An organic radical with 6 nuclei, in a field

An electron spin 1/2 has H = 40 Sᶻ + Σ A S·I (model values, MHz) with 1 × ²H (I = 1, A = 8), 2 × ¹⁹F (I = 1/2, A = 2), 2 × ¹H (I = 1/2, A = −5) and 1 × ³¹P (I = 1/2, A = −60). Bound the lowest energy E at M = Sᶻ + Σ Iᶻ = −2 and 0.

Bounds are rounded outwards (lower ones down, upper ones up), and the pieces' minima and the coefficients in Hψ/ψ are rounded down. Gains and percentages come from the printed bounds.

A star of bonds has no sign problem, so by Perron–Frobenius each group's total spin K is maximal in the lowest state, K = (1, 1, 1, 1/2). Give each a piece A S·K + βSᶻ − μm, with m = Sᶻ + Kᶻ. These sum to H − μM if Σβ = 40 + 3μ, and then E ≥ μM + the sum of their minima. Their lower Breit–Rabi levels are −A/4 − μm − ½√(A²(K+½)² + 2Aβm + β²), or AK/2 ± β/2 − μm in the stretched states m = ±(K+½). With μ = 0, β = (32, 8, 0, 0) gives E ≥ −20.868 − 5.217 − 2.500 − 15.000 = −43.585 at every M.

Barta's bound is E ≥ min Hψ/ψ for any ψ > 0, with the off-diagonal elements made negative. View a group as 2K qubits with n up, and take ψ = Π zⁿ. To the diagonal energy, flip-flops add −Σ|A|z(2K − n)/2 with the electron up, and −Σ|A|n/(2z) with it down.

M = −2. The basis state Sᶻ = −1/2, Kᶻ = (1, −1, −1, −1/2) gives E ≤ −(40 + 8×1 − 2×1 + 5×1 + 60×1/2)/2 = −40.5. With μ = −3.87 the minima are:
  A = 8, β = 43.77, at m = 1/2: −2 + 1.935 − ½√(12² + 350.16 + 43.77²) ≥ −24.611
  A = 2, β = −1.17, at m = −3/2 (stretched): 1 + 0.585 − 5.805 ≥ −4.220
  A = −5, β = −6.91, at m = −1/2: 1.25 − 1.935 − ½√(7.5² − 34.55 + 6.91²) ≥ −4.852
  A = −60, β = −7.3, at m = 0: 15 − ½√(60² + 7.3²) ≥ −15.222
So E ≥ −24.611 − 4.220 − 4.852 − 15.222 + 7.74 = −41.165. With z = (5.28, 0.266, 0.344, 0.945), Hψ/ψ is at least:
  electron up, Σn = 1: −40.342 + 25.12n₁ + 1.266n₂ − 1.64n₃ − 1.65n₄, least at (0, 0, 0, 1): −41.992
  electron down, Σn = 2: −32.5 − 4.758n₁ − 4.76n₂ − 4.768n₃ − 1.747n₄, least at (0, 0, 2, 0): −42.036
So E ≥ −42.036 by Barta. Diagonalizing 13 states certifies [−41.16008, −41.16007], with ⟨Kᶻ⟩ ≈ (0.97, −1.00, −1.00, −0.49).

M = 0. The basis state Sᶻ = −1/2, Kᶻ = (1, 1, −1, −1/2) gives E ≤ −(40 + 8×1 + 2×1 + 5×1 + 60×1/2)/2 = −42.5. With μ = −0.9 the minima are:
  A = 8, β = 33, at m = 1/2: −2 + 0.45 − ½√(12² + 264 + 33²) ≥ −20.896
  A = 2, β = 8, at m = 1/2: −0.5 + 0.45 − ½√(3² + 16 + 8²) ≥ −4.767
  A = −5, β = −2, at m = −3/2 (stretched): −2.5 + 1 − 1.35 ≥ −2.850
  A = −60, β = −1.7, at m = −1 (stretched): −15 + 0.85 − 0.9 ≥ −15.050
So E ≥ −20.896 − 4.767 − 2.850 − 15.050 = −43.563. With z = (4.2, 4.2, 1, 1), Hψ/ψ is at least:
  electron up, Σn = 3: −44.5 + 20.8n₁ + 5.2n₂, least at (0, 0, 2, 1): −44.5
  electron down, Σn = 4: −32.5 − 4.953n₁ − 1.239n₂, least at (2, 2, 0, 0): −44.884
So E ≥ −44.884 by Barta. Diagonalizing 26 states certifies [−43.14199, −43.14198], with ⟨Kᶻ⟩ ≈ (0.98, 1.00, −1.00, −0.49).

Each bound's distance from the upper end of E's enclosure, relative to that end's gain below the basis state. The last two bounds optimize a log ψ that is quadratic in the n's:
M | gain | pieces | Barta | quadratic, lower | quadratic, upper
−2 | 0.66007 | 0.75% | 133% | −41.16008 (<0.01%) | −41.16007 (<0.01%)
0 | 0.64198 | 66% | 271% | −43.14256 (0.090%) | −43.14194 (<0.01%)